An electron and a repulsive charge in a hard sphere with a tetrahedral field

In atomic units and without spin, H = ½p² + 1/r + 3(x²z − y²z) in the continuum ball r < 2, with ψ = 0 at its wall. Enclose E, the lowest level with L_z ≡ 0 mod 2 and odd parity in y. Levels are counted within that sector.

Bounds are rounded outwards (lower ones and floors down, upper ones up). Gaps come from the printed numbers.

Split off U = 3(x²z − y²z), which is at least −9.24 in the ball. The rest separates, and local energies bound its first levels:
level | orbital (m) | at least | with U = −9.24
1 | 3d (2) | 4.961 | −4.279
2 | 4f (2) | 6.858 | −2.382
3 | 5g (2) | 9.087 | −0.153
4 | 5g (4) | 9.087 | −0.153
5 | 4d (2) | 11.351 | 2.111
6 | 6h (2) | 11.634 | 2.394
7 | 6h (4) | 11.634 | 2.394
8 | 7i (2) | 14.488 | 5.248
9 | 7i (4) | 14.488 | 5.248
10 | 7i (6) | 14.488 | 5.248
11 | 5f (2) | 14.490 | 5.250
12 | 8k (2) | 17.644 | 8.404

Try f = r²(2 − r)Y(2, 2), where Y(ℓ, m) are normalized spherical harmonics with Condon–Shortley signs, taken real and going as sin mφ.
  (x²z − y²z)Y(2, 2) = r³[(2√231/231)Y(5, 4)], and ⟨r³⟩ = 168/55.
With ⟨½p²⟩ = 9/2 and ⟨1/r⟩ = 3/4, E ≤ 4.5 + 0.75 ≤ 5.250, and the variance is 9.529. Temple's bound E ≥ ⟨H⟩ − variance/(ρ − ⟨H⟩) needs a floor ρ under level 2 but above ⟨H⟩, and −2.382 is too low.

To raise it, replace U by sU − 9.24(1 − s), so that every level rises with s. A floor ρ for one level then stays valid at larger s. There, each negative root of (H − ρ)v = μ(H − ρ)²v in a basis gives a floor ρ + 1/μ for one of the levels below (Lehmann). With 308 polynomials, and each s chosen beforehand from their Ritz values:
s | floor used | new floors, from level 1 | seconds, given the matrices
0.3 | 8.404 for level 12 | −1.524, 0.334, 2.585, 2.625, 4.730, 5.152, 5.270, 7.754, 8.005, 8.049, 8.223 | 0.03
0.5 | 7.754 for level 8 | 0.292, 2.085, 4.371, 4.481, 6.403, 6.977, 7.210 | 0.03
0.55 | 6.977 for level 6 | 0.743, 2.516, 4.812, 4.945, 6.818 | 0.03
0.7 | 6.818 for level 5 | 2.091, 3.791, 6.124, 6.335 | 0.03
0.95 | 6.124 for level 3 | 4.313, 5.866 | 0.02
With ρ = 5.866 as the floor for level 2, the single function f gives E ≥ 5.2500 − 9.529/0.616 ≥ −11. Four orthogonal functions, each normalized, do better:
function | row of H | row of H² | coefficient
r²(2 − r)Y(2, 2) | 5.2500, 1.4475, 1.3570, 0 | 37.091, 50.895, 28.411, 12.375 | 30
r²(2 − r)(r − 7/5)Y(2, 2) | 1.4475, 12.9643, 1.1049, 0.9297 | 50.895, 271.716, 40.819, 56.857 | −6
r⁵(2 − r)Y(5, 4) | 1.3570, 1.1049, 13.7500, 6.1071 | 28.411, 40.819, 305.813, 522.181 | −4
r⁵(2 − r)(r − 13/8)Y(5, 4) | 0, 0.9297, 6.1071, 29.5321 | 12.375, 56.857, 522.181, 1844.374 | 1
That mixture has ⟨H⟩ ≈ 4587.4889/953 ≈ 4.8137, ⟨H²⟩ ≈ 22602.298/953 ≈ 23.717 and variance 0.545, so 4.29 ≤ E ≤ 4.82.

Lehmann's lower bound is Temple's for the best mixture. Here it and Ritz's upper bound use polynomials in r, x, y and z that vanish at the wall, and Δ ≈ 1.52 is the distance to level 2.
degree | functions | Lehmann from 5.866 | Ritz | gap/Δ | seconds, given the matrices
3 | 1 | −11 | 6 | 11 | 0.003
4 | 3 | 3.1 | 5.0 | 1.3 | 0.003
5 | 7 | 3.3 | 5.0 | 1.1 | 0.003
6 | 13 | 3.95 | 4.82 | 0.57 | 0.003
7 | 22 | 4.668 | 4.761 | 0.061 | 0.003
9 | 50 | 4.712 | 4.756 | 0.029 | 0.004
11 | 95 | 4.75307 | 4.75407 | 6.6e-4 | 0.007
13 | 161 | 4.753963 | 4.754035 | 4.7e-5 | 0.02
16 | 308 | 4.75403338 | 4.75403383 | 3.0e-7 | 0.06
The first floor, −2.382, is below E itself.

The best function has ⟨x²z − y²z⟩ ≈ −0.147 (f has 0), and its largest weights are 0.9665 on Y(2, 2), 0.0316 on Y(5, 4), 9.5e-4 on Y(4, 2), 4.3e-4 on Y(6, 6) and 2.9e-4 on Y(8, 6) (uncertified).

Scaling the applied field:
factor | steps in s | level 2's floor before | after | lower | upper
0.1 | 1 | 5.934 | 6.852 | 4.95981 | 4.95982
0.3 | 2 | 4.086 | 6.802 | 4.94409 | 4.94410
0.7 | 4 | 0.390 | 6.563 | 4.86313 | 4.86314
1 | 5 | −2.382 | 5.866 | 4.75403 | 4.75404
At factor 1.3 no bound was found.